A moment bootstrap for the extended Hubbard model of poly(vinylidene vinylene)

An infinite chain of C4H4 units is modelled by one π orbital on each of the sites A, B, C, D (carbon). Each cell's bonds, with the far end's cell offset in brackets, are of three types:
  α: A–B, with t = 2.6
  β: C–D, with t = 2.6
  γ: A–C, D–A(1), with t = 2.2
Coordination numbers are 3 for A, 1 for B, and 2 for C and D.

  H = Σ_bonds [−t T_ij + V q_i q_j] + Σ_sites (U/2) q_i²,

with T_ij = Σ_σ (c†_iσ c_jσ + h.c.) and q_i = n_i − 1. Here V = 4 and U = 10. Energies are in eV. There is n = 1 electron per site, and e is the ground-state energy per site. Which families of operators raise the lower bound on e most?

Bounds on e are rounded outwards (lower ones down, upper ones up). Gaps and percentages come from the rounded bounds.

For any operators O_a, the matrix ⟨O_a† O_b⟩ is positive semidefinite. The expectation values (moments) of a ground state averaged over the symmetries of H, particle–hole included, obey this. So the least energy of all symmetric moments that do, and that have the given density, is a lower bound, which a sum of squares certifies. Sites are named by position, so B1 is site B of cell 1. The equations of motion
  [c↑(A1), H] = −2.2 [c↑(D0) + c↑(C1)] + 10(n↓(A1) − ½) c↑(A1) − 2.6 c↑(B1) + 4 [q(D0) + q(B1) + q(C1)] c↑(A1),
  [c↑(B0), H] = −2.6 c↑(A0) + 10(n↓(B0) − ½) c↑(B0) + 4 q(A0) c↑(B0),
  [c↑(C0), H] = −2.2 c↑(A0) + 10(n↓(C0) − ½) c↑(C0) − 2.6 c↑(D0) + 4 [q(A0) + q(D0)] c↑(C0)
suggest which O to try.

Positive density matrices on single bonds, kept throughout, give e ≥ −4.3260. At that optimum the amplitudes g = ⟨c†_i↑ c_j↑⟩ around site A have Σg² = 3 × 0.4973² ≈ 0.742, above Pauli's limit ⟨n↑⟩(1 − ⟨n↑⟩) = 0.500 × 0.500 ≈ 0.250. Operators are taken from windows: those of radius 0 to 5, counted in bonds, around the site B0 hold 1, 2, 4, 6, 8 and 12 sites. Taking as O every c_i and c†_i in the largest window gives −2.8298. That optimum has Σg² = 0.3788² + 2 × 0.2290² ≈ 0.248. The site is empty, spin up, spin down or doubly occupied with probabilities 0.097, 0.403, 0.403 and 0.097, for which Cauchy–Schwarz allows 0.403(√0.097 + √0.097)² ≈ 0.156, so no state has these moments. Adding b_iσ = (2n_i,−σ − 1)c_iσ gives −2.5985. With windows of radius 0, 1, 2, 3 and 5 this bound is −4.3260, −4.3260, −2.9319, −2.6843 and −2.5985.

Upper bounds come from trial states. Uncorrelated sites, filled at random so as to minimize just the on-site terms, have energy 0. A Hartree–Fock state in a doubled cell (local spins up to 0.35, hardly any net spin) gives e ≤ −1.5455. Matrix-product states of bond dimension 16 and 40 give e ≤ −1.8288 and −1.8302. A gap is the distance from a lower bound to −1.8302, relative to the energy 1.8302 gained over the uncorrelated sites.

Each round now tries every remaining family and keeps the best. One-site operators fill the window of radius 5, and the others that of radius 4, which has 7 bonds. Here a pair i, j is a bond; l is two bonds from i; ñ_i = n_i − 1; S is the spin. Adjoints and all spin components are included. The 4-site ρ is the density matrix of the sites A0 B0 C0 D0. A ground state also has ⟨[H, O]⟩ = 0, which is tried for number-conserving O of low degree whose equation needs no new moments. Each entry is the rise of the rounded lower bound, in percent of the distance 0.7683 from −2.5985 to the upper bound, and 0 stands for anything under 0.05.
family | new moments at first | round 1 | round 2 | round 3 | round 4 | round 5 | round 6
{n_i, n_i², S_i, c†_i c_j} | 130 | 78.1 | kept | kept | kept | kept | kept
{c_i c_i, c_i c_j} | 43 | 0 | 0.9 | 0 | 0 | 0 | 0
ñ_i c_j | 72 | 75.4 | 2.0 | 4.6 | kept | kept | kept
S_i c_j | 86 | 26.2 | 3.5 | 4.0 | 4.2 | kept | kept
c†_i c_j c_j | 70 | 7.4 | 0.4 | 0.1 | 1.5 | 1.0 | kept
S_i S_j | 30 | 0 | 2.4 | 2.5 | 1.0 | 0.1 | 0.1
ñ_i b_j | 72 | 40.4 | 0 | 0.1 | 1.2 | 0.9 | 0.6
c†_i c_l | 52 | 0 | 5.1 | 2.8 | 1.0 | 0.7 | 0.5
S_i c_l | 99 | 0.9 | 1.0 | 1.3 | 1.8 | 0.7 | 0.6
4-site ρ | 456 | 61.7 | 5.3 | kept | kept | kept | kept
⟨[H, O]⟩ = 0 | 0 | no equations | no equations | 1.1 | 0.5 | 0.5 | 0.4
Once {n_i, n_i², S_i, c†_i c_j} is in, the gain from c†_i c_l grows from 0% to 5.1%. Once 4-site ρ is in, the gain from ñ_i c_j grows from 2.0% to 4.6%. Most of what ñ_i c_j offered in round 1 is also supplied by {n_i, n_i², S_i, c†_i c_j}. Most of what 4-site ρ offered in round 1 is also supplied by {n_i, n_i², S_i, c†_i c_j}.

In the ladder each row adds to those above it. The last columns are some uncertified means at one optimum. Sums and limits use their unrounded values.
added | moments | largest matrix | seconds for this solve alone | lower bound | gap | q_i² on C and D | T_ij on α | T_ij on β | T_ij on γ | q_i q_j on γ | Σg² | its Cauchy–Schwarz limit
bonds only | 21 | 4 | <0.1 | −4.3260 | 136% | 0.448 | 1.989 | 1.989 | 1.989 | −0.448 | 0.742 | 0.247
c_i | 30 | 12 | <0.1 | −2.8298 | 55% | 0.193 | 1.515 | 1.579 | 0.916 | −0.193 | 0.248 | 0.156
b_i | 58 | 24 | <0.1 | −2.5985 | 42% | 0.410 | 1.610 | 1.674 | 0.779 | −0.410 | 0.238 | 0.242
{n_i, n_i², S_i, c†_i c_j} | 188 | 39 | 0.2 | −1.9986 | 9.2% | 0.294 | 1.424 | 1.463 | 0.843 | −0.111 | 0.216 | 0.221
4-site ρ | 619 | 39 | 2 | −1.9578 | 7.0% | 0.300 | 1.441 | 1.493 | 0.791 | −0.114 | 0.208 | 0.226
ñ_i c_j | 671 | 39 | 2 | −1.9221 | 5.0% | 0.293 | 1.427 | 1.504 | 0.742 | −0.108 | 0.196 | 0.222
S_i c_j | 757 | 52 | 2 | −1.8902 | 3.3% | 0.303 | 1.450 | 1.537 | 0.691 | −0.108 | 0.191 | 0.222
c†_i c_j c_j | 854 | 66 | 2 | −1.8824 | 2.9% | 0.307 | 1.455 | 1.545 | 0.685 | −0.110 | 0.191 | 0.224
S_i c_l | 1017 | 80 | 3 | −1.8776 | 2.6% | 0.308 | 1.467 | 1.548 | 0.673 | −0.110 | 0.191 | 0.224
all the others at once | 1309 | 94 | 5 | −1.8685 | 2.1% | 0.315 | 1.471 | 1.569 | 0.663 | −0.110 | 0.190 | 0.225
A spin with three neighbours has Σ_j S_i·S_j ≥ −1.25. In the row 'b_i', site A holds a spin with probability 0.590, which allows −0.738, yet the sum is −0.844. The later rows respect this to 0.01 at that site.

From the bound −1.8776 after round 6, leaving out c_i costs 0.0609; ñ_i c_j costs 0.0386; b_i costs 0.0232; S_i c_j costs 0.0222; 4-site ρ costs 0.0141; {n_i, n_i², S_i, c†_i c_j} costs 0.0082; c†_i c_j c_j costs 0.0069; S_i c_l costs 0.0048.

The gap 0.0383 of the best bound splits among the terms of H by the difference of their uncertified means:
term | coefficient per site | mean in the bound | in the best trial state | part of the gap
q_i² on A | 1.25 | 0.3416 | 0.3299 | −0.0146
q_i² on B | 1.25 | 0.2388 | 0.2592 | 0.0255
q_i² on C and D | 2.5 | 0.3155 | 0.3017 | −0.0345
T_ij on α bonds | −0.65 | 1.4711 | 1.5702 | −0.0644
q_i q_j on α bonds | 1 | −0.2130 | −0.2284 | −0.0154
T_ij on β bonds | −0.65 | 1.5685 | 1.5954 | −0.0175
q_i q_j on β bonds | 1 | −0.2444 | −0.2369 | 0.0075
T_ij on γ bonds | −1.1 | 0.6627 | 0.5817 | 0.0891
q_i q_j on γ bonds | 2 | −0.1102 | −0.0790 | 0.0624
These approximate parts add up to 0.0381.

Result: −1.8685 ≤ e ≤ −1.8302 eV, a gap of 2.1%. The best mean-field energy found, −1.5455, is too high by 0.2847 to 0.3230.